Relaxation of a shock in a biased exclusion process with up to 2 particles a site

A particle hops from a site with a to a neighbour with b at rate u(a)v(b) times 16/17 to the right and 1/17 to the left, where u(1…2) = 2, 1 and v(0…1) = 1, 4. Detailed balance makes minus the generator similar to a symmetric H = Σhᵢ on the infinite chain. Bound Δ, the infimum of its positive spectrum over finite changes to the empty chain, the full chain and the kink that is empty on the left and full on the right.

All bounds are rounded outwards (lower ones down, upper ones up). The percentage width comes from the printed bounds, as does the percentage after “at least”, which is rounded down.

By occupations, minus the generator has these nonzero blocks on one bond:
01 10: [[2,−2], [−32,32]]/17, eigenvalues 0, 2
02 11 20: [[1,−1,0], [−128,136,−8], [0,−16,16]]/17, characteristic polynomial x(289x² − 2601x + 2072), eigenvalues 0, 0.883, 8.12
12 21: [[4,−4], [−64,64]]/17, eigenvalues 0, 4
The largest eigenvalue of any block is at most 41/5. The slowest blocks on two bonds are
001 010 100: [[2,−2,0], [−32,34,−2], [0,−32,32]]/17, eigenvalues 0, 26/17, 42/17
002 011 020 101 110 200: [[1,−1,0,0,0,0], [−128,138,−8,−2,0,0], [0,−16,17,0,−1,0], [0,−32,0,34,−2,0], [0,0,−128,−32,168,−8], [0,0,0,0,−16,16]]/17, eigenvalues 0, 0.839, 0.941, 1.95, 8.26, …
012 021 102 111 120 201 210: [[6,−4,−2,0,0,0,0], [−64,65,0,−1,0,0,0], [−32,0,33,−1,0,0,0], [0,−128,−128,272,−8,−8,0], [0,0,0,−16,20,0,−4], [0,0,0,−16,0,18,−2], [0,0,0,0,−64,−32,96]]/17, eigenvalues 0, 0.850, 1.09, 2.02, 4.03, …
022 112 121 202 211 220: [[1,−1,0,0,0,0], [−128,140,−4,−8,0,0], [0,−64,68,0,−4,0], [0,−16,0,17,−1,0], [0,0,−64,−128,200,−8], [0,0,0,0,−16,16]]/17, eigenvalues 0, 0.855, 0.941, 3.72, 8.52, …
122 212 221: [[4,−4,0], [−64,68,−4], [0,−64,64]]/17, eigenvalues 0, 52/17, 84/17

Upper bounds. A lone particle or hole has the band w(1 − (8/17)cos k), with w = 2 or 4, so Δ ≤ 18/17. A kink's sector has exactly one zero mode, so by min–max the second level of any truncation is at least Δ. The configurations …0022…, …001122…, …0010122…, …002022…, …0012122… give [[1,−1,0,0,0], [−128,142,−2,−8,−4], [0,−32,40,0,0], [0,−16,0,18,0], [0,−64,0,0,74]]/17, whose lowest level is about 0.000820 and whose second is at most 0.999. A droplet, a few particles in the empty chain or holes in the full one, has no zero mode, so its first level counts. It is taken up to translation, at k = 0. Keeping more and more configurations:
sector of | configurations kept | Δ ≤ | seconds, including any abandoned larger truncations
…0022… | 5, 19, 147 | 0.999, 0.870, 0.817 | 0.6
…00122… | 6, 22, 164 | 1.64, 0.884, 0.822 | 0.7
…00200… | 3, 5, 9, 15, 31 | 0.80143, 0.80080, 0.80079, 0.80079, 0.80079 | 0.04
…002100… | 8, 19, 53, 134, 526 | 0.934, 0.925, 0.925, 0.925, 0.925 | 1
…22022… | 3, 5, 9, 15, 31 | 0.834, 0.834, 0.834, 0.834, 0.834 | 0.06
…220122… | 8, 19, 53, 134, 526 | 0.964, 0.962, 0.962, 0.962, 0.962 | 1

Lower bounds. Let εₘ be the least nonzero level of m consecutive terms with open ends. Terms more than 1 apart commute, so their products are ≥ 0, and ‖h‖ ≤ 41/5. Squaring the block and adding its translates, as Knabe did, then gives Δ ≥ (mεₘ − 41/5)/(m − 1), which no length below makes positive. More flexibly, a semidefinite program makes Σᵢⱼhᵢhⱼ/(m − |i − j|) − γΣhᵢ/m + Y⊗1 − 1⊗Y ≥ 0 on the block, where Y acts on the excited states of m − 1 terms, within each class of strings that they connect. Over all translates Y cancels and only distant products are missing, so H² ≥ γH and Δ ≥ γ.
m | largest matrix | εₘ ≥ | particles in it | unknowns in Y | γ | seconds
2 | 7 | 0.8390 | 2 | 5 | 0.646 | 0.03
3 | 19 | 0.8226 | 2 | 57 | 0.7962 | 0.06
4 | 51 | 0.8151 | 2 | 513 | 0.7997 | 0.2
5 | 141 | 0.8110 | 2 | 4355 | 0.80063 | 20
6 | 393 | 0.8085 | 2 | – | not run | 0.5

What mattered at m = 4. Each version of that inequality is limited by a worst block state (uncertified), whose products at distance 0, 1, … add up to about the best γ, in units of its energy. With Y = 0 it has 14, 37, 36, 13% of its energy on successive terms, whereas Y forces equal shares.
version | % of its energy in the leading parts of h, by particles n on the bond | products by distance | γ
Y = 0 | n = 2: 95, n = 3: 5 | 1.202, −0.476, 0.0003, ≈0 | 0.726
no products beyond distance 1 | n = 2: 97, n = 3: 2, n = 1: 1 | 1.037, −0.276 | 0.761
full | n = 2: 95, n = 1: 5 | 0.980, −0.182, 0.001, 0.0003 | 0.7997

So 0.80063 ≤ Δ ≤ 0.80079, a width of 0.020% of the upper bound. The sector of …00200… therefore has a level at least 24% below the lone particle's and hole's bands.